Weighted cluster bounds for the spinless t–V model on a chain with triangles and five sites per cell at n = 3/5

Spinless fermions move on an infinite one-dimensional lattice with sites A, B, C, D and E in each cell. Each cell's bonds, with the far end's cell offset in brackets, are of three types:
  α: A–B, B–C, A–B(1), C–B(1)
  β: A–C
  γ: A–D, C–E
Coordination numbers are 4 for A, B and C, and 1 for D and E.

  H = Σ_bonds [−t T_ij + V n_i n_j],

with T_ij = c†_i c_j + h.c. and n_i = c†_i c_i. Here t = 1 and V = −0.5. There are n = 3/5 fermions per site, or 3 per cell, and e is the ground-state energy per site. How well do clusters of 2 to 14 sites bound e from below?

Bounds are rounded outwards (lower ones down, upper ones up), and levels are rounded down unless marked “about”. Unless stated otherwise, gaps and percentages come from the printed numbers.

Single bonds. Sharing each site's terms equally among its bonds writes H − μ Σ n_i, with μ = 0.8, as a sum of two-site operators h.
  α, 4 per cell (1 = A, 2 = B): h = −T_12 − 0.5 n_1 n_2 − 0.2(n_1 + n_2). With N = 0 to 2 fermions the lowest levels are 0, −1.2 and −0.9.
  β, 1 per cell (1 = A, 2 = C): the same h as α.
  γ, 2 per cell (1 = A, 2 = D): h = −T_12 − 0.5 n_1 n_2 − 0.2 n_1 − 0.8 n_2. The levels are 0, −0.5 − 0.1√109 ≥ −1.5441 and −1.5.
A cell has ⟨Σ n_i⟩ = 3, so e ≥ [4 × (−1.2) − 1.2 + 2 × (−1.5441) + 0.8 × 3]/5 ≥ −1.3377.

Upper bounds come from trial states. Uncorrelated sites, filled at random, have energy −0.252. A Hartree–Fock state with about equal densities on equivalent sites gives e ≤ −0.84810. Matrix-product states of bond dimension 16 and 40 give e ≤ −0.84994 and −0.84996. A gap is the distance from a lower bound to −0.84996, relative to the energy −0.252 + 0.84996 = 0.59796 gained over the uncorrelated sites.

Anderson's clusters. Averaging a ground state over the lattice's symmetries keeps its energy and gives equivalent terms equal means. The equivalent sites are A ~ C and D ~ E. So if a cluster operator h has the same total coefficient, for each type of term, as one cell of H − μ Σ n_i, then 5e − 3μ = ⟨h⟩, which is at least the lowest level λ of h over all sectors of particle number. Each bound has its own best μ, and a cluster's means refer to a mixture of the lowest states of h with the right density. Several clusters (I, II, …) may share h, and then their λ add. In equal sharing, each of them counts once for every symmetric copy that it has per cell. The table gives the lower bound on e when each total is shared equally, and when the shares are optimized. Sites are named by position, so B1 is site B of cell 1.
row | sites | shape | bonds | largest sector | equal weights | optimized | gap | seconds
(a) | A0 B0 C0; A0 C0 D0 | triangle; path | 2α 1β; 1β 1γ | 3 | −1.08570 | −0.98180 | 22% | <0.1
(b) | A0 C0 D0; A0 B0 D0 | path; path | 1β 1γ; 1α 1γ | 3 | −1.18634 | −1.18181 | 55% | <0.1
(c) | A0 B0 C0 D0 | triangle, one dangling site | 2α 1β 1γ | 6 | −0.96512 | −0.96224 | 19% | <0.1
(d) | A0 B0 C0 D0 B1 | two triangles, one dangling site | 4α 1β 1γ | 10 | −0.92479 | −0.90253 | 8.8% | <0.1
(e) | A0 B0 C0 D0 E0 B1 | two triangles, two dangling sites | 4α 1β 2γ | 20 | −0.87966 | −0.87966 | 5.0% | <0.1
(f) | A0 B0 C0 D0 A1 B1 C1 | three triangles, one dangling site | 6α 2β 1γ | 35 | −0.92126 | −0.88619 | 6.1% | 0.2
(g) | A0 B0 C0 D0 E0 A1 B1 | two triangles, three dangling sites | 5α 1β 2γ | 35 | −0.90575 | −0.87421 | 4.1% | 0.1
(h) | A0 B0 C0 D0 A1 B1 C1 B2 | four triangles, one dangling site | 8α 2β 1γ | 70 | −0.91411 | −0.88264 | 5.5% | 0.2
(i) | A0 B0 C0 D0 E0 A1 B1 C1 | three triangles, two dangling sites | 6α 2β 2γ | 70 | −0.88587 | −0.85937 | 1.6% | 0.1
(j) | A0 B0 C0 D0 E0 A1 B1 C1 B2 | four triangles, two dangling sites | 8α 2β 2γ | 126 | −0.88982 | −0.85936 | 1.6% | 0.2
(k) | A0 B0 C0 D0 E0 A1 B1 C1 D1 | three triangles, three dangling sites | 6α 2β 3γ | 126 | −0.88438 | −0.85934 | 1.6% | 0.3
(l) | A0 B0 C0 A1 B1 C1 D1 A2 B2 C2 | five triangles, one dangling site | 10α 3β 1γ | 252 | −0.93006 | −0.88071 | 5.1% | 0.8
(m) | A0 B0 C0 D0 E0 A1 B1 C1 D1 B2 | four triangles, three dangling sites | 8α 2β 3γ | 252 | −0.88645 | −0.85926 | 1.6% | 0.5
(n) | A0 B0 C0 A1 B1 C1 D1 E1 A2 B2 C2 B3 | six triangles, two dangling sites | 12α 3β 2γ | 924 | −0.89019 | −0.85490 | 0.83% | 0.8
(o) | A0 B0 C0 D0 E0 A1 B1 C1 D1 E1 A2 B2 | four triangles, five dangling sites | 9α 2β 4γ | 924 | −0.88271 | −0.85817 | 1.4% | 1
(p) | A0 B0 C0 A1 B1 C1 D1 A2 B2 C2 A3 B3 C3 B4 | eight triangles, one dangling site | 16α 4β 1γ | 3432 | −0.91943 | −0.87869 | 4.8% | 7
(q) | A0 B0 C0 D0 E0 A1 B1 C1 D1 E1 A2 B2 C2 D2 | five triangles, five dangling sites | 10α 3β 5γ | 3432 | −0.87376 | −0.85363 | 0.61% | 6
With equal weights (f), (g), (h), (i), (j), (k), (l), (m), (n), (o) and (p) each lose to some smaller cluster. Optimized, (i) with 8 sites beats every equal-weight row. At equal size, optimized (g) beats (f), (i) beats (h), (k) beats (j), (m) beats (l) and (q) beats (p) despite having fewer bonds.

Number the sites as listed, from 1. Row (a) has bonds α 12 23, β 13 in I and β 12, γ 13 in II. Its optimized weights, at μ = 0.64, round to
  h on I = −4(T_12 + T_23)/2 − T_13 − 2(n_1 n_2 + n_2 n_3)/2 − 0.5 n_1 n_3 − 0.53(n_1 + n_3)/2 − 0.64 n_2.
  h on II = −2 T_13 − n_1 n_3 − 0.75 n_1 − 1.28 n_3.
With 0, 1, 2, … fermions the lowest levels are about 0.00, −3.798, −3.797, −3.67 on I; 0.00, −3.032, −3.032, −3.030 on II. The proved minima give e ≥ [−3.79814 − 3.03248 + 0.64 × 3]/5 ≥ −0.98213. A separate certificate, not shown, has less rounded coefficients, and its own minima over all particle numbers give −0.98180.

Row (c) has bonds α 12 23, β 13, γ 14. Its optimized weights, at μ = 0.388, round to
  h = −2.326 T_12 − 1.674 T_23 − T_13 − 2 T_14 − 1.264 n_1 n_2 − 0.736 n_2 n_3 − 0.5 n_1 n_3 − n_1 n_4 − 0.372 n_1 − 0.404 n_3 − 0.388 n_2 − 0.776 n_4.
The levels are about 0.00, −4.24, −5.975, −5.976, −5.44. The proved minimum gives e ≥ [−5.97554 + 0.388 × 3]/5 ≥ −0.96231. A separate certificate with less rounded coefficients gives −0.96224.

Row (d) has bonds α 12 15 23 35, β 13, γ 14. Its optimized weights, at μ = −0.19, round to
  h = −2.9(T_12 + T_15)/2 − 1.1(T_23 + T_35)/2 − T_13 − 2 T_14 − 1.05(n_1 n_2 + n_1 n_5)/2 − 0.95(n_2 n_3 + n_3 n_5)/2 − 0.5 n_1 n_3 − n_1 n_4 + 0.08 n_1 + 0.3 n_3 + 0.19(n_2 + n_5)/2 + 0.38 n_4.
The levels are about 0.00, −3.09, −3.53, −3.943, −3.941, −2.55. The proved minimum gives e ≥ [−3.94287 − 0.19 × 3]/5 ≥ −0.90258. A separate certificate with less rounded coefficients gives −0.90253.

Row (i) has bonds α 12 17 23 37 67 78, β 13 68, γ 14 35. In its certificate, at μ = −0.287, h is the sum over rows of the coefficient times the average of the operators.
operators | equal share | mean at equal shares (uncertified) | optimized coefficient, rounded
T_ij on α bonds, total −4:
  T_12, T_23 | 1/3 | 0.40 | −1.223
  T_17, T_37 | 1/3 | 0.30 | −1.981
  T_67, T_78 | 1/3 | 0.43 | −0.796
T_ij on β bonds, total −1:
  T_13 | 1/2 | 0.14 | −0.846
  T_68 | 1/2 | 0.30 | −0.154
n_i n_j on α bonds, total −2:
  n_1 n_2, n_2 n_3 | 1/3 | 0.40 | −0.801
  n_1 n_7, n_3 n_7 | 1/3 | 0.36 | −0.966
  n_6 n_7, n_7 n_8 | 1/3 | 0.35 | −0.233
n_i n_j on β bonds, total −0.5:
  n_1 n_3 | 1/2 | 0.36 | −0.544
  n_6 n_8 | 1/2 | 0.40 | 0.044
n_i on A and C, total 0.574:
  n_1, n_3 | 1/2 | 0.60 | 0.781
  n_6, n_8 | 1/2 | 0.57 | −0.207
n_i on B, total 0.287:
  n_2 | 1/2 | 0.73 | 0.443
  n_7 | 1/2 | 0.61 | −0.156
The terms that leave no choice add −2(T_14 + T_35)/2 − (n_1 n_4 + n_3 n_5)/2 + 0.574(n_4 + n_5)/2.
The levels are about 0.00, −2.19, −2.81, −3.436, −3.436, −3.436, −3.436, −2.72, −2.07. The proved minimum gives e ≥ [−3.43599 − 0.287 × 3]/5 ≥ −0.85940. A separate certificate with less rounded coefficients gives −0.85937. Equal weights let ⟨T_68⟩ exceed ⟨T_13⟩ by 0.16, and the optimum brings both to about 0.20.

Reweighting (i) gains 0.02650, or 74% of its gap at equal weights. By the unrounded bounds of separate runs, reweighting only T_ij gives 51% of that gain, only n_i gives 16% and only n_i n_j gives 6%. Reweighting all but T_ij gives 49%, all but n_i gives 91% and all but n_i n_j gives 64%.

The gap 0.00941 of (i) splits among the terms of H by the difference of their uncertified means:
term | coefficient per site | mean in the bound | in the best trial state | part of the gap
T_ij on α bonds | −0.8 | 0.34818 | 0.31920 | 0.0232
T_ij on β bonds | −0.2 | 0.20110 | 0.20655 | −0.0011
T_ij on γ bonds | −0.4 | 0.76522 | 0.79413 | −0.0116
n_i n_j on α bonds | −0.4 | 0.40142 | 0.41110 | −0.0039
n_i n_j on β bonds | −0.1 | 0.36541 | 0.36889 | −0.0003
n_i n_j on γ bonds | −0.2 | 0.18703 | 0.17155 | 0.0031

Result: −0.85363 ≤ e ≤ −0.84996, a gap of 0.61%. The lower bound comes from row (q), by a separate certificate that is not shown.